Moment hierarchy for a compass–Γ-type model on a six-coordinated tetragonal net, K = (−1, −1), Γ = −0.3

Spins 1/2 with Pauli matrices σ = (X, Y, Z) sit on an infinite six-coordinated tetragonal net. Its 3D cell has eight sites (A1 to A8), and A4(1,0,0) is A4 shifted by (1,0,0) cells. Each cell's 24 bonds form two symmetry classes:
class 1, K₁ = −1: x-bonds A1–A4, A1–A4(1,0,0), A2–A8, A2–A8(1,0,0), A3–A6, A3–A6(0,−1,0), A5–A7, A5–A7(0,−1,0); y-bonds A1–A2, A1–A2(0,1,0), A3–A5, A3–A5(1,0,0), A4–A8, A4–A8(0,1,0), A6–A7, A6–A7(1,0,0) (making sheets)
class 2, K₂ = −1: z-bonds A1–A3, A1–A7(0,0,−1), A2–A5(1,0,−1), A2–A6(0,−1,0), A3–A8(0,0,1), A4–A5(0,1,0), A4–A6(−1,0,−1), A7–A8 (making chains)
H = Σ K σᵞᵢσᵞⱼ + Γ Σ (σᵅᵢσᵝⱼ + σᵝᵢσᵅⱼ) counts each bond once, with Γ = −0.3. Here γ is the bond's own axis, and α and β are the other two. Bound the ground-state energy per site, e.

Bounds and proved ranges are rounded outwards (lower ends down, upper ends up). Gaps and percentages come from the printed numbers.

Let k₁, k₂ be the means of ⟨σᵞσᵞ⟩ over each class and g₁, g₂ those of ⟨σᵅσᵝ + σᵝσᵅ⟩ over each class. Then e = −2k₁ − k₂ − 0.6 g₁ − 0.3 g₂. A symmetry that permutes the bonds' axes permutes X, Y and Z with them, by a rotation that includes time reversal if the permutation is odd. One bond is diagonal in Bell states, with levels 1, 1, −0.4, −1.6. Term by term, e ≥ −3 × 1.6 = −4.8000.

Any state bounds e from above. These repeat a unit along the given cell vectors, perhaps with commuting or disjoint gates on top, so that interval arithmetic can evaluate them on the infinite lattice.
optimized unit | repeated by | e ≤
eight unentangled spins | (1,0,0) (0,1,0) (0,0,1) | −1.6 + 10⁻⁶
eight spins with 24 commuting gates exp(−iθSᶻSᶻ), one a bond, in local axes | (1,0,0) (0,1,0) (0,0,1) | −1.8447
one 16-site cluster | (1,0,0) (0,2,0) (0,0,1) | −1.7726
one 16-site cluster joined by four 4-site gates | (1,0,0) (0,2,0) (0,0,1) | −1.8539

The matrix ⟨P†Q⟩ over any list of operators is positive semidefinite in every state. A ground state averaged over symmetries keeps its energy, so entries can be equated under translations and 16 point operations, and many vanish or coincide by spin symmetries and time reversal. Optimizing over the remaining entries, or moments, is a semidefinite program, whose dual certificate is verified in interval arithmetic. The list is centred on A1, with 1 included, and reach is the sum of an operator's sites' distances from the centre, in bonds. For example, with A1, A4, A2, A3 as sites 0 to 3, the matrix's real part includes
P \ Q | X₀ | X₁ | Y₃ | iZ₀Y₂ | iZ₀Z₁
X₀ | 1 | k₁ | ⟨X₀Y₃⟩ | k₁ | ⟨Y₀Z₁⟩
X₁ | k₁ | 1 | ⟨X₁Y₃⟩ | 0 | ⟨Z₀Y₁⟩
Y₃ | ⟨X₀Y₃⟩ | ⟨X₁Y₃⟩ | 1 | 0 | 0
iZ₀Y₂ | k₁ | 0 | 0 | 1 | ⟨Z₁Y₂⟩
iZ₀Z₁ | ⟨Y₀Z₁⟩ | ⟨Z₀Y₁⟩ | 0 | ⟨Z₁Y₂⟩ | 1

rung | operators added (how many) | moments | e ≥ | relative gap to −1.8539 | uncertified k₁, k₂, g₁, g₂ | seconds
1 | X, Y, Z to reach 1 (21); H's own bond strings to reach 1 (18) | 74 | −2.3990 | 29% | 0.52, 0.50, 0.95, 1.00 | <0.1
2 | X, Y, Z to reach 2 (87) | 457 | −2.3977 | 29% | 0.52, 0.49, 0.95, 1.00 | 0.2
3 | other Pauli strings on bonds to reach 1 (36) | 457 | −2.0934 | 13% | 0.45, 0.47, 0.76, 0.87 | 0.2
4 | X, Y, Z to reach 3 (249); H's own bond strings to reach 3 (108) | 3965 | −2.0358 | 9.8% | 0.44, 0.45, 0.75, 0.85 | 18

Starting from rung 3's −2.0934, each group of operators is either dropped or extended by one shell, and the extensions' gains were used to choose rung 4:
operators | e ≥ if dropped | next reach (how many) | moments | e ≥ if extended
X, Y, Z | −2.3352 | 3 (249) | 1368 | −2.0363
H's own bond strings | −2.0972 | 3 (108) | 3054 | −2.0922
other Pauli strings on bonds | −2.3977 | not run | – | –
Dropping other Pauli strings on bonds costs most, 0.3043 or 127% of that rung's gap. Of the extensions that were run, that of X, Y, Z gains most, 0.0571 or 24% of that rung's gap.

Rung 4 raises the −4.8000 found by hand to −2.0358, with a separate certificate that isn't printed. So −2.0358 ≤ e ≤ −1.8539, which is 0.2539 to 0.4358 below the unentangled state's −1.6. Diagonalizing 16 sites with periods (1,1,0) (1,−1,0) (0,0,1) gives an uncertified −1.9237. Minimizing and maximizing a mean under rung 3 and e ≤ −1.8539 bounds it too.
symmetry-averaged mean | rung 4, uncertified | best trial state | proved range
k₁ | 0.438 | 0.382 | 0.229 to 0.596
k₂ | 0.452 | 0.401 | 0.105 to 0.768
g₁ | 0.753 | 0.743 | not run
g₂ | 0.853 | 0.811 | 0.003 to 1.295

At other values of Γ, rung 3 and a state with commuting gates, its repeating unit and angles chosen afresh for each row, give these bounds, beside the rung's uncertified means:
Γ | e ≥ | e ≤ | relative gap | k₁ | k₂ | g₁ | g₂
−0.9 | −3.5954 | −3.2264 | 11% | 0.42 | 0.45 | 0.83 | 0.90
−0.7 | −3.0857 | −2.7656 | 12% | 0.43 | 0.46 | 0.82 | 0.89
−0.5 | −2.5829 | −2.3049 | 12% | 0.44 | 0.46 | 0.80 | 0.89
−0.1 | −1.6416 | −1.3899 | 18% | 0.48 | 0.48 | 0.63 | 0.75
0.1 | −1.6036 | −1.3416 | 20% | 0.50 | 0.47 | −0.42 | −0.59
0.5 | −2.3394 | −1.9824 | 18% | 0.48 | 0.34 | −0.60 | −0.88